An off-centre donor in a parabolic well

The confinement has ω_z = 2. In effective atomic units and without spin, H = ½p² + 2(z − 1)² − 1/r. Enclose E, the lowest level with L_z = m = 0, in the 3D continuum.

Bounds, including intermediate ones, are rounded outwards (lower ones down, upper ones up). Gaps and percentages come from the printed numbers.

Expanded, H = H₀ − 1/r with H₀ = ½p² + 2z² − 4z + 2. Its spectrum in the sector starts at E₀ = 0.5·2 = 1.

Dropping the harmonic terms leaves the Coulomb level n = 1, so E ≥ −1/2. Giving 0.36p² to the attraction puts its level n = 1 at −0.5/0.72. Then H₀ − 0.36p² starts at 1·√0.28 ≥ 0.5291. Together, E ≥ −0.1654. From above, the trial function e^(−λr) with nℓ = 1s has ⟨H⟩ = 0.5λ² − λ + 2 + 2/λ², and λ = 1.7 gives E ≤ 2.4371.

To prove E ≥ ε, show that H − ε has no negative eigenvalue. For a share t of the kinetic energy, write H − ε = [t(p² + λ²)/2 − 1/r] + W. The bracket is diagonal in the Sturmians, which are Coulomb functions with the common exponent λ and ⟨1/r⟩ = 1. Its entries are tλn − 1, with n = radial nodes + ℓ + 1, so only the first few are negative. If W ≥ 0, then W ≥ WP(PWP)⁻¹PW for any projector P (Aronszajn), and with P on a few Sturmians that leaves a finite matrix. For one function φ, with w = ⟨s, Wφ⟩ on each Sturmian s, the determinant changes sign, so that one negative eigenvalue is lifted, if ⟨φ, Wφ⟩ + Σw²/(tλn − 1) < 0. Sturmians left out of a table have w = 0.

Take t = 0.25, λ = 2.5 and ε = 0.08. Then H₀ − 0.125p² starts at 1·√0.75 ≥ 0.86602. That is at least ε + tλ²/2 = 0.86125, so W ≥ 0. For the single Sturmian φ with nℓ = 1s,
  Wφ = [1.875/r − 1.205 + 2z² − 4z]φ.
The table has each operator's element between s and φ at λ = 1. By scaling, w is their sum with the weights −1.205/2.5 = −0.482, 2/2.5³ = 0.128 and −4/2.5² = −0.64, plus 1.875 for s = φ.
s (nℓ) | overlap | z² | z | w | tλn − 1 | w²/(tλn − 1)
1s | 1 | 1 | 0 | 1.521 | −0.375 | −6.169
2s | −√2/2 | −3√2/2 | 0 | 0.06930 | 0.25 | 0.01921
2p | 0 | 0 | √2 | −0.9051 | 0.25 | 3.277
3s | 0 | √3 | 0 | 0.2217 | 0.875 | 0.05617
3p | 0 | 0 | −√2/2 | 0.4525 | 0.875 | 0.2340
3d | 0 | √6 | 0 | 0.3135 | 0.875 | 0.1123
4s | 0 | −1/2 | 0 | −0.06400 | 1.5 | 0.0027
4d | 0 | −1 | 0 | −0.1280 | 1.5 | 0.011
The last column and ⟨φ, Wφ⟩ = 1.521 add up to −0.94 < 0. That lifts the bracket's only negative entry, so E ≥ 0.08.

A mixture φ = Σ c·s does better, at t = 0.31, λ = 1.8 and ε = 0.26. Then H₀ − 0.155p² starts at 1·√0.69 ≥ 0.83066. That covers ε + tλ²/2 = 0.7622. With ⟨X⟩ for ⟨s, Xφ⟩ at λ = 1.8,
  w = ⟨s, Wφ⟩ = 1.242·n·c + 0.12⟨1⟩ + 2⟨z²⟩ − 4⟨z⟩.
s (nℓ) | c | ⟨1⟩ | ⟨z²⟩ | ⟨z⟩ | w | tλn − 1 | w²/(tλn − 1)
1s | 4 | 2.222 | 0.6859 | 0.4365 | 4.860 | −0.442 | −53.44
2s | 0 | −1.5713 | −1.4550 | −0.92593 | 0.6052 | 0.116 | 3.157
2p | 1 | 1.111 | 1.543 | 1.746 | −1.281 | 0.116 | 14.15
3s | 0 | 0 | 1.1880 | 0.75602 | −0.6481 | 0.674 | 0.6232
3p | 0 | −0.5556 | −2.315 | −0.8730 | −1.205 | 0.674 | 2.154
3d | 0 | 0 | 1.68003 | 1.06917 | −0.9166 | 0.674 | 1.247
4s | 0 | 0 | −0.34294 | −0.21824 | 0.1871 | 1.232 | 0.028
4p | 0 | 0 | 1.464 | 0 | 2.928 | 1.232 | 6.959
4d | 0 | 0 | −0.6859 | −0.4365 | 0.3742 | 1.232 | 0.11
4f | 0 | 0 | 1.301 | 0 | 2.602 | 1.232 | 5.495
5p | 0 | 0 | −0.3451 | 0 | −0.6902 | 1.79 | 0.2661
5f | 0 | 0 | −0.4601 | 0 | −0.9202 | 1.79 | 0.4731
Here Σ cw = 18.16 and the last column sums to −18.78. Their total is negative, so E ≥ 0.26.

Now P takes all Sturmians with n ≤ N. The upper bound is Rayleigh–Ritz's in the same shells, with its own λ, and both are checked in interval arithmetic.
N | functions | λ | t | lower | upper | gap/binding | seconds, given λ
1 | 1 | 2.4 | 0.26 | 0.11 | 2.5 | 4.9 | 0.01
2 | 3 | 2.1 | 0.233 | 0.35 | 0.87 | 1.1 | 0.01
3 | 6 | 2.7 | 0.15 | 0.37 | 0.71 | 0.69 | 0.01
5 | 15 | 2.7 | 0.13 | 0.448 | 0.560 | 0.23 | 0.01
7 | 28 | 3 | 0.103 | 0.479 | 0.523 | 0.089 | 0.02
10 | 55 | 2.5 | 0.137 | 0.497 | 0.5119 | 0.030 | 0.03
14 | 105 | 3 | 0.098 | 0.5062 | 0.50838 | 0.0044 | 0.03
20 | 210 | 4 | 0.057 | 0.50768 | 0.507841 | 3.3e-4 | 0.08
28 | 406 | 4 | 0.057 | 0.5078094 | 0.50781571 | 1.3e-5 | 0.3
36 | 666 | 4 | 0.057 | 0.50781487 | 0.50781518 | 6.3e-7 | 0.8
The binding energy obeys 0.49218482 ≤ E₀ − E ≤ 0.49218513, and relative gaps use its lower end. The earlier lower bounds fall short of the best upper one by 205% (free atom), 137% (shared kinetic energy), 87% (one-function projection) and 50% (mixture). For a host like InAs (mass 0.023, permittivity 15) the energy unit is 2.78 meV, so this level lies about 1.37 meV below E₀.

Keeping only the lowest angular momenta, at N = 20 and the same λ, with t searched afresh:
max ℓ | its weight in ψ at N = 36 (uncertified) | lower | upper
0 | 0.5664 | −0.12 | 2.4
1 | 0.3333 | 0.25 | 0.76
2 | 0.0217 | 0.38 | 0.66
3 | 0.0566 | 0.40 | 0.585
4 | 0.0065 | 0.464 | 0.545

The best Ritz function's moments (uncertified), with the first trial's in brackets, are ⟨1/r⟩ ≈ 0.742 (1.70), ⟨x² + y²⟩ ≈ 2.72 (0.692), ⟨z²⟩ ≈ 1.07 (0.346) and ⟨z⟩ ≈ 0.903 (0).

Varying the offset, which leaves E₀ the same:
offset | binding at least | at most
0.1 | 0.84220 | 0.84221
0.6 | 0.67470 | 0.67471
1 | 0.49218 | 0.49219
1.3 | 0.39597 | 0.39602

The sector's lowest level of H + gz is concave in g, and its slope is the mean ⟨z⟩. So the chords between lower bounds at ±g and E ≤ 0.50781518 enclose that mean.
g | lower at g | lower at −g | mean ≥ | ≤
1 | 1.27272447 | −0.53429622 | 0.76 | 1.05
0.1 | 0.59667530 | 0.41616288 | 0.888 | 0.917
0.01 | 0.51682644 | 0.49877537 | 0.9011 | 0.9040